Ising model on the two-sublattice bcc lattice, with J₁, J₂ and h

The infinite two-sublattice bcc lattice consists of the integer points (x, y, z) with all three coordinates even (type A) or all odd (type B), with metric R² = x² + y² + z². Each site has a spin σ = ±1, and H = Σ J σᵢσⱼ − Σ h σᵢ, counting each pair once, with couplings labelled by symmetry class.

class | R² | example | pairs per site
1 | 3 | (0,0,0) to (1,1,1), A–B | 4
2 | 4 | (0,0,0) to (2,0,0), A–A | 3/2

Bound the ground-state energy per site, E₀, for (J₁, J₂, h) = (−3, 2, 2), (2, 2, 21) and (4, 1, 1).

With spatial averages M = ⟨σ⟩ and C = ⟨σᵢσⱼ⟩, the energy per site is E = 4J₁C₁ + (3/2)J₂C₂ − (1/2)hM_A − (1/2)hM_B. An inequality that holds in every state of a small cluster can be averaged over all the cluster's symmetry images. That makes it a linear constraint on these moments in any configuration, periodic or not. Below, a, b, c, … are the values on a cluster's sites, in order, and brackets give the classes of their pairs. Each step adds a constraint that the last optimum violates, and minimizes E again. The steps were picked from a wider search, with the final certificate known.

For (−3, 2, 2), E = −M_A − M_B − 12C₁ + 3C₂. Term by term, E ≥ −17 at the moments (M_A, M_B, C₁, C₂) = (1, 1, 1, −1).
On the pair a (0,0,0), b (2,0,0) [types AA; in class 2], L₁ = ⟨(1−a)(1−b)⟩ = 1 − 2M_A + C₂ ≥ 0. It was −2 at the last optimum; now linear programming gives E ≥ −16 at (0, 1, 1, −1).
On (0,0,0), (1,1,1) [types AB; in class 1], L₂ = ⟨(1+a)(1−b)⟩ = 1 + M_A − M_B − C₁ ≥ 0. It was −1; now E ≥ −15 at (0, 0, 1, −1).
On the triangle a (0,0,0), b (2,0,0), c (1,1,1) [types AAB; ac, bc in class 1; ab in 2], ⟨(a+b−c)²⟩ = 3 − 4C₁ + 2C₂ ≥ 1, as the sum is odd, so L₃ = 1 − 2C₁ + C₂ ≥ 0. It was −2; now E ≥ −11 at (1, 1, 1, 1).
The certificate is E + 11 = (1/2)L₁ + (5/2)L₃ + (1 − M_B) + 7(1 − C₁), in which no term is negative. From above, a search of periodic cells suggests σ = +1 everywhere. Per cell 0 of 8 and 0 of 3 pairs are antiparallel, which matches the optimum, so E₀ = −11.
Relative to the ordering energy (a uniformly random configuration’s energy minus this one’s), 11, the gap went 55%, 45%, 36%, 0, and dropping one constraint reopens it to 36% (L₃). Dropping just L₁ costs nothing. For general couplings the multipliers are h/4 on L₁, (6J₂ − h)/4 on L₃, h/2 on (1 − M_B) and (h − 8J₁ − 6J₂)/2 on (1 − C₁). Varying h alone, the proof holds for 0 ≤ h ≤ 12.

For (2, 2, 21), E = −(21/2)M_A − (21/2)M_B + 8C₁ + 3C₂. With L₁ to L₃, E ≥ −26 at (1, 1, −1, 1).
On the sites of L₂, L₄ = ⟨(1−a)(1−b)⟩ = 1 − M_A − M_B + C₁ ≥ 0. It was −2; now E ≥ −27/2 at (0, 1, 0, −1).
The certificate is E + 27/2 = (5/4)L₁ + 8L₄ + (5/2)(1 − M_B) + (7/4)(1 + C₂). Take σ = −1 only where x + y + z ≡ 0 mod 4 (4-site cell). Per cell 8 of 16 and 6 of 6 pairs are antiparallel, which matches the optimum, so E₀ = −27/2.
Relative to the ordering energy, 27/2, the gap went 93%, 0, and dropping one constraint reopens it to 93% (L₄). Dropping just L₁ costs nothing. For general couplings the multipliers are (h − 8J₁)/4 on L₁, 4J₁ on L₄, (h − 8J₁)/2 on (1 − M_B) and (8J₁ + 6J₂ − h)/4 on (1 + C₂). Varying h alone, the proof holds for 16 ≤ h ≤ 28. Above 28 the structure is beaten by σ = +1 everywhere, with moments (1, 1, 1, 1).

For (4, 1, 1), E = −(1/2)M_A − (1/2)M_B + 16C₁ + (3/2)C₂. With L₁ to L₄, E ≥ −35/2 at (0, 0, −1, −1).
On the sites of L₃, (a+b+c)² ≥ 1 gives L₅ = 1 + 2C₁ + C₂ ≥ 0. It was −2; now E ≥ −29/2 at (1, −1, −1, 1).
The certificate is E + 29/2 = (1/2)L₄ + (3/2)L₅ + (25/2)(1 + C₁). Take σ = −1 on type A and σ = +1 on type B. Per cell 8 of 8 and 0 of 3 pairs are antiparallel, and the moments are (−1, 1, −1, 1), so E₀ = −29/2.
Relative to the ordering energy, 29/2, the gap went 21%, 0, and dropping one constraint reopens it to 6.9% (L₄) or 21% (L₅).

The searches whose results were kept took 0.9 s.